The ground-state spin of Cr₁₀Ni₆ as a 16-site fragment of the kagome lattice

Sites 1, 2, 4, 5, 8, 9, 10, 14, 15, 16 are Cr³⁺ (s = 3/2); sites 3, 6, 7, 11, 12, 13 are Ni²⁺ (s = 1). H = Σ J Sᵢ·Sⱼ over 22 bonds (model values, cm⁻¹):
J = 12 on 1–4, 2–4, 5–8, 7–9, 8–10, 9–12, 14–15, 14–16
J = 10 on 1–2, 6–7, 11–12, 15–16
J = 8 on 3–5, 4–6, 4–7, 5–6, 6–8, 8–11, 10–11, 10–13, 11–14, 12–14
Without diagonalizing, which total spin from 0 to 21 has the least energy E(S)? M is the total Sᶻ.

Bounds are rounded outwards (lower ones down, upper ones up). Differences and the percentage come from the printed bounds.

Lieb–Mattis fails on the loop 1–2–4–1, with its 3 antiferromagnetic bonds. A best collinear state turns 4, 5, 9, 10, 14 down and frustrates 1–2, 6–7, 6–8, 8–11, 11–12, 15–16, for an energy −383 + 2×89 = −205 and |M| = 6. Others tie with it at |M| = 5. A matrix-product state certifies E(2) ≤ −320.35. Any sector with a lower bound above that is out.

Split H − 22M into solvable pieces, whose minima add up to a lower bound. S(A) sums the spins on the sites A, and a ⊗ b → c gives the sizes of two spins and of their sum. M′ is a piece's own M:
  −2 S₁·S₂ is least at 3/2 ⊗ 3/2 → 3: 2×(−2.25) = −4.5; likewise S₁₅·S₁₆
  8 S₃·S₅ − 11M′ is least at 1 ⊗ 3/2 → 1/2: 8×(−2.5) − 11×(1/2) = −25.5; likewise S₁₀·S₁₃
  S₆·S₇ − 2M′ is least at 1 ⊗ 1 → 1: −1 − 2×1 = −3; likewise S₁₁·S₁₂
  S₇·S(6,9) − 2M′ is least at 1 ⊗ 5/2 → 3/2: −3.5 − 2×(3/2) = −6.5; likewise S₁₂·S(9,11)
  4 S₈·S(5,10) is least at 3/2 ⊗ 3 → 3/2: 4×(−6) = −24
  11 S₉·S(7,12) − 18M′ is least at 3/2 ⊗ 2 → 3/2: 11×(−3) − 18×(3/2) = −60
  6 S(1,2,4)² − 22M′ is least at spin 3/2: 6×3.75 − 22×(3/2) = −10.5; likewise S(14,15,16)²
  4 S(4,6,7)² is least at spin 1/2: 4×0.75 = 3; likewise S(11,12,14)²
  4 S(5,6,8)² − 11M′ is least at spin 1: 4×2 − 11×1 = −3; likewise S(8,10,11)²
Bonds in several pieces get their full J: 12 − 2 = 10 on 1–2; 8 + 4 = 12 on 5–8; 8 + 2×1 = 10 on 6–7; 11 + 1 = 12 on 7–9 (and bonds equivalent by symmetry). The pieces' fields total 22 on 1, 2, 4, 14, 15, 16; 11 on 3, 13; 2×11 = 22 on 5, 8, 10; 11 + 2×2 = 15 on 6, 11; 18 + 2×2 = 22 on 7, 9, 12. The field missing on single spins costs at most 2×11×1 + 2×7×1 = 36. Subtract the squares' s(s+1) terms, 273. The sum is −2×4.5 − 2×25.5 − 2×3 − 2×6.5 − 24 − 60 − 2×10.5 + 2×3 − 2×3 − 36 − 273 = −493, so at M = S, E(S) ≥ −493 + 22S. That reaches −320.35 at S ≈ 7.85, and excludes S ≥ 8.

A moment bound minimizes ⟨H⟩ requiring only ⟨O†O⟩ ≥ 0 for spin polynomials O of a given degree, and that S² acts as S(S+1) in the moments used. Optimality adds two facts about a sector's lowest state: ⟨[H, Sᵢ·Sⱼ×Sₖ]⟩ = 0, and ⟨[O, [H, O]]⟩ ≥ 0 for O = Σ c Sᵢ·Sⱼ. Certified bounds on E(S) (costs are for S = 2), with a dash where one wasn't run:
S | multiplets | degree 1 (50 moments, <0.1 s) ≥ | degree 2 (2363, 10 s) ≥ | + optimality (2363, 13 s) ≥ | trial ≤
0 | 2,116,125 | −403.17 | −331.31 | −329.88 | −320.05
1 | 6,003,225 | −403.22 | −331.55 | −330.13 | −320.13
2 | 8,944,485 | −403.22 | −330.21 | −328.81 | −320.35
3 | 1.1×10⁷ | −403.12 | −326.48 | −325.01 | −318.13
4 | 1.1×10⁷ | −401.03 | −319.90 | – | –
5 | 9,963,075 | −396.16 | −310.28 | – | –
6 | 8,333,049 | −388.50 | −297.84 | – | –
7 | 6,393,105 | −378.47 | −282.80 | – | –
The spins not listed are already excluded.

Degree 1 removes none; degree 2 removes S = 4 to 7; optimality removes none. E(2) is enclosed to 8.46 cm⁻¹ (2.6% of 320.35). The bounds don't decide among S = 0 to 3. The trial energy for S = 1 is 0.22 cm⁻¹ above that for 2, and E(1) is enclosed to 10. The collinear 5 and 6 are ruled out.

Uncertified mean ⟨Sᶻᵢ⟩ at M = S = 2 in the last relaxation (trial state in brackets): 0.41 (0.60) on {1,2,15,16}, 0.50 (0.14) on {3,13}, −0.56 (−0.66) on {4,14}, −0.48 (−0.16) on {5,10}, 0.59 (0.61) on {6,11}, −0.10 (−0.16) on {7,12}, 0.21 (−0.14) on {8}, 0.21 (0.22) on {9}. Over all sites they add up to M, apart from rounding.